Three bosons in a quartic double well, in one dimension

Three bosons (ħ = m = 1) move in the continuum on the whole line, in the potential v(x) = 0.25x⁴ − 1.5x² + 0.5x. They have the softened dipolar repulsion w(r) = 0.5/(r² + 0.5625)^(3/2). E is the lowest level, and E′ the second level.

Bounds, including those on orbital energies and Onsager's cost, are rounded outwards (lower ones down, upper ones up). Tabulated gaps and the percentage recovered come from the printed numbers.

Cutting the line at ±4 with Neumann conditions can only lower E, and v ≥ 38.000 outside. With one, two or three particles out there, their repulsion dropped and the rest bounded as below, the energy is at least −3.135 + 38.000 = 34.865, −1.910 + 2 × 38.000 = 74.090 or 3 × 38.000 = 114.000. So a lower bound for |x| < 4 holds on the whole line, up to 34.865.

Inside the cuts, orbitals 1 to 6 have energies of at least −1.910, −0.446, 0.151, 1.292, 2.538, 4.012. Dropping w gives E ≥ −3 × 1.910 = −5.730.

Onsager: w is positive definite, so the three particles with countercharges 0.8, 0.6 and 0.6 at −2, −1.5 and −1 have energy ≥ 0, self-terms included. In place of their repulsion, v gains 0.8w(|x + 2|) + 0.6w(|x + 1.5|) + 0.6w(|x + 1|), at a cost of ½(3 + 0.8² + 0.6² + 0.6²)w(0) + 0.84w(0.5) + 0.48w(1) ≤ 3.281. The new levels inside the cuts give E ≥ −3 × 0.511 − 3.281 = −4.814, recovering 46% of w's effect (about 1.98).

A preliminary trial state gives E ≤ −3.74. Bazley's inequality w ≥ P[P(w + c)⁻¹P]⁻¹P − c holds for any projection P and shift c > 0. If P keeps the orbital products with energy under the cutoff −3.74 + 3c, all others stay at or above −3.74, and a finite matrix gives the bound. Projected singly, the pairs in the orbitals (1,1,1), even or odd under exchange, would trade means for harmonic means:
pair | number | ⟨w⟩ | 1/⟨1/(w + 0.3)⟩ − 0.3
(1,1) even | 3 | 0.712 | 0.561
First order is about −5.730 + 3 × 0.712 ≈ −3.594. The cutoff −2.84 keeps three states and gives −4.047. The best trial state's main configurations in the first eight orbitals have these uncertified weights.
orbitals | energy | in that matrix's lowest state | in the best trial state
(1,1,1) | −3 × 1.910 = −5.730 | 0.9411 | 0.8445
(1,1,2) | −2 × 1.910 − 0.446 = −4.266 | 0.0490 | 0.1329
(1,1,4) | −2 × 1.910 + 1.292 = −2.528 | left out | 0.0054
(1,1,5) | −2 × 1.910 + 2.538 = −1.282 | left out | 0.0047
(1,3,3) | −1.910 + 2 × 0.151 = −1.608 | left out | 0.0046
(1,1,3) | −2 × 1.910 + 0.151 = −3.669 | 0.0099 | 0.0036
(1,1,6) | −2 × 1.910 + 4.012 = 0.192 | left out | 0.0013
all others | – | under 0.0005 | 0.0030

Rayleigh–Ritz with walls at ±4 gives upper bounds, and gaps are relative to w's effect, 1.98.
c | cutoff | Neumann states | lower | upper | gap | time
0.3 | −2.84 | 3 | −4.05 | −3.67 | 19% | 50 ms
1 | −0.74 | 11 | −3.825 | −3.726 | 5.0% | 50 ms
2 | 2.26 | 28 | −3.769 | −3.743 | 1.3% | 50 ms
5 | 11.26 | 111 | −3.7493 | −3.7469 | 0.12% | 60 ms
10 | 26.26 | 374 | −3.74761 | −3.74744 | 0.0086% | 0.15 s
20 | 56.26 | 1388 | −3.7474971 | −3.7474887 | 0.00042% | 1.6 s
At the fixed cutoff 26.26, c = 0.5 gives −3.74921, c = 5 gives −3.74776, c = 10 gives −3.74761 and c = 11 gives only the omitted states' 26.26 − 3 × 11 = −6.74. Altogether −3.7474971 ≤ E ≤ −3.7474887. Even without w, the enclosures of the orbital energies would leave a gap of 3.6×10⁻⁶.

The same method encloses the other states.
state | bound without w (inside the cuts) | main orbitals and weight | lower | upper | minus E
second level | −4.266 | (1,1,2), 82% | −3.4534380 | −3.4534313 | [0.2940507, 0.2940658]
third level | −3.669 | (1,1,3), 51% | −2.1467977 | −2.1467903 | [1.6006910, 1.6007068]

Other repulsions give:
w | E | E′ − E
0.05/(r² + 0.5625)^(3/2) | [−5.51567, −5.51566] | [1.33524, 1.33526]
0.125/(r² + 0.5625)^(3/2) | [−5.20157, −5.20153] | [1.14356, 1.14362]
0.25/(r² + 0.5625)^(3/2) | [−4.69164, −4.69157] | [0.83240, 0.83252]
0.75/(r² + 0.5625)^(3/2) | [−3.17584, −3.17569] | [0.40116, 0.40156]